Counting the levels of a Coulomb-plus-logarithmic potential for strangeonium

In the continuum in three dimensions, H = −2∇² + V(r), in GeV and GeV⁻¹, for two quarks of mass 0.5, with V(r) = −0.3/r + 0.6 ln r. For E = 2.2, 2 and 1.8, limit the number N(ℓ) of levels below E with angular momentum ℓ, and the total Σ(2ℓ + 1)N(ℓ).

Limits and their constants are rounded outwards to the digits shown (lower ones down, upper ones up), before being turned into whole counts. The tables' limits and the percentages come from the printed numbers.

In t = ln r, N(ℓ) counts the levels of −d²/dt² − q below −λ², where λ = ℓ + ½ and q = r²(E − V)/2. At E = 2.2, q = 0.05r(3 + 22r − 6r ln r), which peaks at r ≈ 24 and vanishes at 39.6. As q ≤ 88.04 ≤ 9.5², only ℓ ≤ 8 can count (Hardy). Each nodal interval needs its own share of ∫q₊^p dt, where q₊ = max(q, 0) (Bargmann for p = 1, otherwise Glaser–Martin–Grosse–Thirring):
∫q₊ dt ≈ 120.69, times 1/2, gives N ≤ 60.35/λ
∫q₊² dt ≈ 7204.0, times 3/16, gives N ≤ 1351/λ³
∫q₊⁴ dt ≈ 3.8646×10⁷, times 945/8192, gives N ≤ 4459000/λ⁷
∫√q₊ dt ≈ 19.792, times 2/π, gives N ≤ 12.60, as V is monotonic (Calogero–Cohn)
Solvable wells in t, with y ∝ r^b, give both limits. Morse's c + A(2y − y²) has ⌈(√A − √(λ² − c))/|b| − ½⌉ levels. Pöschl and Teller's c + Ay/(1 + y)² has ⌈(√(A + b²/4) − 2√(λ² − c))/b − ½⌉ levels. A negative count means none. Interval arithmetic proves:
(a) Aimed at ℓ = 0, y = (r/24)^(3/2) allows q ≥ −0.28 + 87(2y − y²), so N ≥ ⌈5.718 − 2√(λ² + 0.28)/3⌉.
(b) Aimed at ℓ = 6, y = (r/22)³ allows q ≤ 19.89 + 288y/(1 + y)², so N ≤ ⌈5.179 − 2√(λ² − 19.89)/3⌉ for λ² > 19.89.
(c) Aimed at ℓ = 0, y = r/22 allows q ≤ 90(2y − y²), so N ≤ ⌈8.987 − λ⌉.
The table has the three integral limits that depend on λ, which are to be rounded down, and the lettered ones, which are to be rounded up. Then come the range that all the limits prove, Calogero and Cohn's included, and the true N from a validated node count.
ℓ | p=1 | p=2 | p=4 | (a) | (b) | (c) | proved | N
0 | 120.7 | 10900 | 571000000 | 5.23 | none | 8.49 | 6–9 | 6
1 | 40.3 | 401 | 261000 | 4.65 | none | 7.49 | 5–8 | 5
2 | 24.2 | 86.5 | 7310 | 4.01 | none | 6.49 | 5–7 | 5
3 | 17.3 | 31.6 | 694 | 3.35 | none | 5.49 | 4–6 | 4
4 | 13.5 | 14.9 | 120 | 2.69 | 4.78 | 4.49 | 3–5 | 3
5 | 10.98 | 8.13 | 29.3 | 2.03 | 3.04 | 3.49 | 3–4 | 3
6 | 9.29 | 4.92 | 9.10 | 1.37 | 2.03 | 2.49 | 2–3 | 2
7 | 8.05 | 3.21 | 3.35 | 0.70 | 1.16 | 1.49 | 1–2 | 1
8 | 7.10 | 2.20 | 1.40 | 0.04 | 0.36 | 0.49 | 1 | 1
The total, 192, is bracketed by 6 + 15 + 25 + 28 + 27 + 33 + 26 + 15 + 17 = 192 and 9 + 24 + 35 + 42 + 45 + 44 + 39 + 30 + 17 = 285. For ℓ ≤ 8, Bargmann alone allows 1062, and all the integrals 502. Numerically, as λ rises from ½, N drops at λ ≈ 1.25, 2.82, 4.33, 5.80, 7.25 and 8.68. These have Σλ ≈ 30.13 and Σλ³ ≈ 1336, which are 50% and 99% of their Lieb–Thirring limits, 60.35 and 1351.

At E = 2, q = 0.15r + r² − 0.3r² ln r, which peaks at r ≈ 17 and vanishes at 28.5. As q ≤ 45.93 ≤ 7.5², only ℓ ≤ 6 can count. The integrals are about 63.175, 1965.8, 2869700 and 14.390, so N ≤ 31.59/λ, 368.6/λ³, 331100/λ⁷ and 9.17.
(a) Aimed at ℓ = 0, y = (r/17)^(3/2) allows q ≥ −0.21 + 46(2y − y²), so N ≥ ⌈4.021 − 2√(λ² + 0.21)/3⌉.
(b) Aimed at ℓ = 4, y = (r/16)³ allows q ≤ 11.32 + 144y/(1 + y)², so N ≤ ⌈3.532 − 2√(λ² − 11.32)/3⌉ for λ² > 11.32.
(c) Aimed at ℓ = 0, y = r/17 allows q ≤ 46(2y − y²), so N ≤ ⌈6.283 − λ⌉.
ℓ | p=1 | p=2 | p=4 | (a) | (b) | (c) | proved | N
0 | 63.2 | 2950 | 42400000 | 3.56 | none | 5.79 | 4–6 | 4
1 | 21.1 | 110 | 19400 | 2.97 | none | 4.79 | 3–5 | 4
2 | 12.7 | 23.6 | 543 | 2.32 | none | 3.79 | 3–4 | 3
3 | 9.03 | 8.60 | 51.5 | 1.66 | 2.89 | 2.79 | 2–3 | 2
4 | 7.02 | 4.05 | 8.87 | 1.005 | 1.54 | 1.79 | 2 | 2
5 | 5.75 | 2.22 | 2.18 | 0.34 | 0.64 | 0.79 | 1 | 1
6 | 4.86 | 1.35 | 0.68 | −0.33 | −0.17 | −0.21 | 0 | 0
The total, 74, is bracketed by 4 + 9 + 15 + 14 + 18 + 11 = 71 and 6 + 15 + 20 + 21 + 18 + 11 = 91.

At E = 1.8, q = 0.15r(1 + 6r − 2r ln r), which peaks at r ≈ 12 and vanishes at 20.6. As q ≤ 24.11 ≤ 5.5², only ℓ ≤ 4 can count. The integrals are about 33.307, 543.39, 218480 and 10.513, so N ≤ 16.66/λ, 101.9/λ³, 25210/λ⁷ and 6.70.
(a) Aimed at ℓ = 3, y = (r/12)^(5/4) allows q ≥ −5.55 + 29(2y − y²), so N ≥ ⌈3.808 − 4√(λ² + 5.55)/5⌉.
(b) Aimed at ℓ = 0, y = (r/12)^(3/2) allows q ≥ −0.05 + 23(2y − y²), so N ≥ ⌈2.697 − 2√(λ² + 0.05)/3⌉.
(c) Aimed at ℓ = 3, y = (r/11)⁴ allows q ≤ 8.16 + 80y/(1 + y)², so N ≤ ⌈1.792 − √(λ² − 8.16)/2⌉ for λ² > 8.16.
(d) Aimed at ℓ = 0, y = r/12 allows q ≤ 25(2y − y²), so N ≤ ⌈4.500 − λ⌉.
ℓ | p=1 | p=2 | p=4 | (a) | (b) | (c) | (d) | proved | N
0 | 33.4 | 816 | 3230000 | 1.88 | 2.33 | none | 4.00 | 3–4 | 3
1 | 11.2 | 30.2 | 1480 | 1.57 | 1.68 | none | 3.00 | 2–3 | 2
2 | 6.67 | 6.53 | 41.4 | 1.05 | 1.02 | none | 2.00 | 2 | 2
3 | 4.76 | 2.38 | 3.92 | 0.43 | 0.35 | 0.79 | 1.00 | 1 | 1
4 | 3.71 | 1.12 | 0.68 | −0.26 | −0.31 | 0.06 | 0.00 | 0 | 0
The total, 26, is bracketed by 3 + 6 + 10 + 7 = 26 and 4 + 9 + 10 + 7 = 30.